A band-filling lower bound for the infinite-U Hubbard model on the simple hexagonal lattice at n = 1/2

Spin-½ electrons move on an infinite three-dimensional lattice, and the operators c are projected so that no site is doubly occupied. The bond vectors, in the lattice basis, are of two types:
  α: (1,0,0), (0,1,0), (1,1,0), with t = −1
  β (between layers): (0,0,1), with t = −0.25
Each site has eight bonds.

  H = −Σ_bonds t T_ij,

with T_ij = Σ_σ (c†_iσ c_jσ + h.c.) and n_i = n_i↑ + n_i↓. There are n = 1/2 electrons per site, and e is the ground-state energy per site. How well does Pauli's principle for the projected operators bound e?

Bounds are rounded outwards (lower ones down, upper ones up), and a tiny safety margin can shift even round values. Gaps and percentages come from the printed numbers.

All sites are equivalent, so a ground state averaged over lattice symmetries and spin rotations has ⟨n_iσ⟩ = 1/4. The projected operators obey {c_iσ, c†_jσ} = δ_ij (1 − n_i,−σ), so a level ε of the hopping matrix holds at most 3/4 of an electron of each spin. For any μ,
  e ≥ 0.5μ + 2 avg f(ε), with f = min(0, τ) and τ = (3/4)(ε − μ),
where avg is the mean over the levels.

The band is ε = 2 cos k₁ + 2 cos k₂ + 0.5 cos k₃ + 2 cos(k₁ + k₂). Let w sum the products of t over the walks of j steps from the origin to each site. By j:
    1: −1 on (−1,−1,0), (−1,0,0), (0,−1,0), (0,1,0), (1,0,0), (1,1,0); −0.25 on (0,0,−1), (0,0,1). Σw² = 6.125.
    2: 6.125 on (0,0,0); 2 on 12 sites; 1 on 6 sites; 0.5 on 12 sites; 0.0625 on (0,0,−2), (0,0,2). Σw² = 12099/128.
The moment M_j = avg ε^j is (−1)^j w at the start, and M_2j = Σw². These and longer walks give M_1 = 0, M_2 = 6.125, M_3 = 12, M_4 = 12099/128, M_5 = 375, M_6 ≈ 2210.9, M_7 ≈ 11035 and M_8 ≈ 62098. Numbers marked ≈ are rounded from exact fractions, which the later steps use.

A site's |t| add up to 6.5, so x = ε/6.5 lies in [−1, 1], and any polynomial p(x) ≤ f there gives a bound. It suffices that p ≤ 0 and p ≤ τ, which exact root isolation confirms. The mean of x^j is M_j/6.5^j, shown rounded where it is long.
  μ = −0.9: τ = 0.75ε + 0.675, p = −3.008x² + 1.604x − 0.215, and −0.45 + 2(−0.215 − 3.008 × 49/338) gives e ≥ −1.7522.
  μ = −1.6: τ = 0.75ε + 1.2, p = −3.798x⁴ + 5.337x³ − 1.902x² + 0.019x − 0.001, and −0.8 + 2(−0.001 − 1.902 × 49/338 + 5.337 × 96/2197 − 3.798 × 0.052952) gives e ≥ −1.2893.
  μ = −1.9: τ = 0.75ε + 1.425, p = −4.51x⁶ + 10.964x⁵ − 9.19x⁴ + 2.814x³ − 0.042x² − 0.072x − 0.004, and −0.95 + 2(−0.004 − 0.042 × 49/338 + 2.814 × 96/2197 − 9.19 × 0.052952 + 10.964 × 0.032319 − 4.51 × 0.029314) gives e ≥ −1.2533.
For the last, with each entry rounded from its exact value:
ε | τ | f | p
−6.5 | −3.450 | −3.450 | −27.452
−4.875 | −2.231 | −2.231 | −7.473
−3.25 | −1.013 | −1.013 | −1.318
−1.625 | 0.206 | 0 | −0.080
0 | 1.425 | 0 | −0.004
1.625 | 2.644 | 0 | −0.007
3.25 | 3.863 | 0 | −0.001
4.875 | 5.081 | 0 | −0.003
6.5 | 6.300 | 0 | −0.040

Upper bounds come from trial states. Uncorrelated sites, filled at random, have energy 0. A Fermi sea with one fixed spin direction on each site (a net spin of 0.25 per site) gives e ≤ −0.9956. Separate rods holding 7/12 of the bonds, in matrix-product states of bond dimension 50, give e ≤ −0.8606. A gap is the distance from a lower bound to −0.9956, relative to the energy 0.9956 gained over the uncorrelated sites.

Higher degrees use longer walks:
highest degree allowed | μ | lower bound | gap | seconds
2 | −0.9 | −1.7522 | 76% | 0.1
4 | −1.6 | −1.2893 | 29% | 0.1
6 | −1.9 | −1.2533 | 26% | 0.1
8 | −1.81 | −1.2453 | 25% | 0.1
12 | −1.65 | −1.2121 | 22% | 0.2
16 | −1.71 | −1.1977 | 20% | 0.5
24 | −1.68 | −1.1874 | 19% | 0.7

Without the projection, the degree-24 bound on the free band is −1.2777, a gap of 28%. The table's last row closes 32% of that.

Anderson's bound instead spreads one cell of H − μN over equivalent terms of an operator h on the sites 001 010 011 021 111 121, numbered from 1, and takes its lowest level over all particle numbers. Sites are named by position, so 100 is the site at (1,0,0). The best weights, at μ = −0.42, round to
  h = 0.9(T_13 + T_34)/2 + 0.4(T_15 + T_46)/2 + 1.3(T_35 + T_36)/2 + 0.4 T_56 + 0.25 T_23 − 0.13(n_1 + n_4)/2 − 0.06 n_2 + 0.34 n_3 + 0.27(n_5 + n_6)/2.
With 0, 1, 2, … electrons the lowest levels are about 0.00, −0.76, −1.15, −1.243, −1.239, −1.17, 0.42. The proved minimum gives e ≥ −1.2435 − 0.42 × 0.5 = −1.4535.
Below, n varies, and new upper bounds are from mean-field states.
n | no projection | degree 24 | cluster | upper bound
1/8 | −0.3865 | −0.3840 | −0.4376 | −0.3508
1/4 | −0.7149 | −0.7019 | −0.8751 | −0.6283
1/2 | −1.2777 | −1.1874 | −1.4535 | −0.9956
3/4 | −1.7164 | −1.3078 | −1.3175 | −0.9190
7/8 | −1.8853 | −0.9817 | −0.8126 | −0.5954
The cluster beats the degree-24 bound at n = 7/8.

Result: −1.1874 ≤ e ≤ −0.9956, a gap of 19%. The lower bound comes from band filling at degree 24, by a separate certificate that is not shown.